The least nuclear charge that holds seven bosons, four of charge −2 and three of charge −3

In the continuum, bosons of unit mass, four of charge −2 and three of charge −3, surround a fixed charge Z: H = Σ (pᵢ²/2 − Zqᵢ/rᵢ) + Σ qᵢqⱼ/rᵢⱼ, with qᵢ their charges' magnitudes. Bound Z*, the infimum of the Z at which the bottom E of its spectrum is an eigenvalue.

Bounds are rounded outwards (lower ones down, upper ones up). Gaps come from the printed bounds.

1. Lieb's argument. Let ψ be a normalizable ground state, and take the inner product of (H − E)ψ = 0 with rᵢψ, the weight being cut off far away if need be. The Hamiltonian without particle i is at least E, and the kinetic term is positive, as rp² + p²r > 0 by Hardy's inequality. So Σⱼ qᵢqⱼ⟨rᵢ/rᵢⱼ⟩ < Zqᵢ. Summed over any group, with rᵢ + rⱼ ≥ rᵢⱼ, this gives (Σq)² − Σq² < 2ZΣq. Taking in more and more of the particles:
Charge −3: Z > (9² − 3·9)/18 = 3
All particles: Z > (17² − (4·4 + 3·9))/34 = 123/17 ≥ 7.23

2. Adding the last particle. Multiply a lowest state of the others by e^(−ζr), whose normalized density has a potential nowhere above ζ. Symmetry needn't be imposed, as the lowest energy is always bosonic. The energy changes by at most ζ²/2 − 2(Z − 15)ζ for a charge −2 and ζ²/2 − 3(Z − 14)ζ for a charge −3. For Z > 15 each can be negative, so E lies below every threshold, and is an eigenvalue by the HVZ theorem.

Result: 7.23 ≤ Z* ≤ 15. Relative to the charge that makes it neutral, 17, the gaps are 70.6% (charge −3) and 45.7% (all particles).

At Z = 18, the best ζ in step 2 shows that removal costs I ≥ 6²/2 for a charge −2 and 12²/2 for a charge −3. The Hamiltonian without particle i is then at least E + Iᵢ, and step 1 sharpens to Σ Iᵢ⟨rᵢ⟩ < ZΣq − Σ qᵢqⱼ, over pairs. That gives 72⟨r⟩₂ + 216⟨r⟩₃ < 18·17 − 123 = 183, where the subscript is q. So the mean radii are below 2.55 and 0.848.

Second case. Bosons of unit mass, six of charge −2 and one of charge −3, surround a fixed charge Z: H = Σ (pᵢ²/2 − Zqᵢ/rᵢ) + Σ qᵢqⱼ/rᵢⱼ, with qᵢ their charges' magnitudes.

1. Lieb's argument.
All particles: Z > (15² − (6·4 + 9))/30 = 6.4

2. Adding the last particle. The energy changes by at most ζ²/2 − 2(Z − 13)ζ for a charge −2 and ζ²/2 − 3(Z − 12)ζ for a charge −3. For Z > 13 each can be negative, so E lies below every threshold, and is an eigenvalue by the HVZ theorem.

Result: 6.4 ≤ Z* ≤ 13. The gap is 44.0% of the charge that makes it neutral, 15.

At Z = 16, the best ζ in step 2 shows that removal costs I ≥ 6²/2 for a charge −2 and 12²/2 for a charge −3. That gives 108⟨r⟩₂ + 72⟨r⟩₃ < 16·15 − 96 = 144, where the subscript is q. So the mean radii are below 1.34 and 2.

Third case. Bosons of unit mass, six of charge −2 and three of charge −3, surround a fixed charge Z: H = Σ (pᵢ²/2 − Zqᵢ/rᵢ) + Σ qᵢqⱼ/rᵢⱼ, with qᵢ their charges' magnitudes.

1. Lieb's argument.
Charge −3: Z > (9² − 3·9)/18 = 3
All particles: Z > (21² − (6·4 + 3·9))/42 = 65/7 ≥ 9.28

2. Adding the last particle. The energy changes by at most ζ²/2 − 2(Z − 19)ζ for a charge −2 and ζ²/2 − 3(Z − 18)ζ for a charge −3. For Z > 19 each can be negative, so E lies below every threshold, and is an eigenvalue by the HVZ theorem.

Result: 9.28 ≤ Z* ≤ 19. Relative to the charge that makes it neutral, 21, the gaps are 76.2% (charge −3) and 46.3% (all particles).

At Z = 22, the best ζ in step 2 shows that removal costs I ≥ 6²/2 for a charge −2 and 12²/2 for a charge −3. That gives 108⟨r⟩₂ + 216⟨r⟩₃ < 22·21 − 195 = 267, where the subscript is q. So the mean radii are below 2.48 and 1.24.

Fourth case. Bosons of unit mass, six of charge −2 and six of charge −3, surround a fixed charge Z: H = Σ (pᵢ²/2 − Zqᵢ/rᵢ) + Σ qᵢqⱼ/rᵢⱼ, with qᵢ their charges' magnitudes.

1. Lieb's argument.
Charge −3: Z > (18² − 6·9)/36 = 7.5
All particles: Z > (30² − (6·4 + 6·9))/60 = 13.7

2. Adding the last particle. The energy changes by at most ζ²/2 − 2(Z − 28)ζ for a charge −2 and ζ²/2 − 3(Z − 27)ζ for a charge −3. For Z > 28 each can be negative, so E lies below every threshold, and is an eigenvalue by the HVZ theorem.

Result: 13.7 ≤ Z* ≤ 28. Relative to the charge that makes it neutral, 30, the gaps are 68.3% (charge −3) and 47.7% (all particles).

At Z = 31, the best ζ in step 2 shows that removal costs I ≥ 6²/2 for a charge −2 and 12²/2 for a charge −3. That gives 108⟨r⟩₂ + 432⟨r⟩₃ < 31·30 − 411 = 519, where the subscript is q. So the mean radii are below 4.81 and 1.21.